Barta's bound for the XXZ model on an 8-site fragment of the square lattice

For 8 spins 1/2, H = Σ (SᵢˣSⱼˣ + SᵢʸSⱼʸ + 0.5 SᵢᶻSⱼᶻ) over 9 bonds: 1–3, 2–3, 2–5, 3–4, 3–6, 4–7, 5–6, 6–7, 7–8. Bound the lowest energy E with total Sᶻ = 0, and the step from E to the lowest energy with Sᶻ = 1.

Bounds are rounded outwards (lower ones down, upper ones up) unless marked “about”, and the stars' minima are rounded down. Errors and the step's range come from the printed bounds.

Rotating the sublattice {3,5,7} by π about z (Marshall) makes every exchange element −1/2, so E ≥ min Hψ/ψ for any ψ > 0 on the 70 configurations with 4 spins down. If a counts antiparallel bonds, ψ = 1 has Hψ/ψ = 1.125 − 0.75a. As a is at most 8 and averages 9×2×4×4/(8×7) = 36/7, −4.875 ≤ E ≤ −2.732.

Take ψ = tᵃ with t = 1.22. Exchanging an antiparallel bond's spins adds −½t^(the change in a) to the diagonal energy. The worst configuration at each a:
a | configurations | down spins of the worst | Hψ/ψ
8 | 4 | {1,3,5,7} | −0.875 − ½(4t⁻² + 3t⁻³ + t⁻⁴) ≥ −3.271
7 | 6 | {1,2,6,7} | −0.625 − ½(t + 1 + 3t⁻¹ + 2t⁻²) ≥ −3.637
6 | 16 | {1,4,5,7} | −0.375 − ½(t² + t + 3 + t⁻¹) ≥ −3.640
5 | 20 | {1,5,6,7} | −0.125 − ½(t³ + t² + 2t + 1) ≥ −3.498
4 | 18 | {4,5,6,7} | 0.125 − ½(t³ + 3t²) ≥ −3.016
3 | 6 | {1,2,3,4} | 0.375 − ½(t⁵ + t³ + t²) ≥ −2.629
So E ≥ −3.640. Raising t worsens the row a = 6, and lowering it a = 7. Numerically, those values of a hold 34% and 18% of the true state's weight.

For comparison, a star of d bonds with Sᶻ = m has its lowest level at −Δ/4 − ½√((d+1)²/4 + (Δ² − 1)m²) if |m| ≤ (d − 1)/2, where Δ = 0.5 is the zz coupling. Its polarized states, at Δd/4, lie higher. H is the sum of the stars of 2, 3 and 4 bonds around {3,5,7}, with the minima −0.125 − ½√(1.5² − 0.75×0.5²), −0.125 − 4/4 and −0.125 − ½√(2.5² − 0.75×0.5²), so E ≥ −0.844 − 1.125 − 1.357 = −3.326.

The eigenvector certifies −3.13744 ≤ E ≤ −3.13743. Barta's and Rayleigh's bounds, each optimized, with parameters counted after symmetry and errors relative to that upper end:
  tᵃ (1 parameter): −3.638 (16%) and −3.074 (2.0%)
  a factor per bond (9 parameters): −3.369 (7.4%) and −3.115 (0.71%)
  + pairs at distance 2 (19 parameters): −3.202 (2.1%) and −3.1344 (0.097%)
  + all pairs (20 parameters): −3.184 (1.5%) and −3.1358 (0.052%)
Rayleigh's best t is about 1.287, and at its unrounded value Barta's bound is about −3.8.

With 3 spins down, such functions give [−3.092, −3.0185]. So by them alone the step lies between −3.092 + 3.1358 = 0.0438 and −3.0185 + 3.184 = 0.1655. That sector's eigenvector certifies [−3.02278, −3.02277], and the two eigenvectors narrow the difference to [0.11465, 0.11467].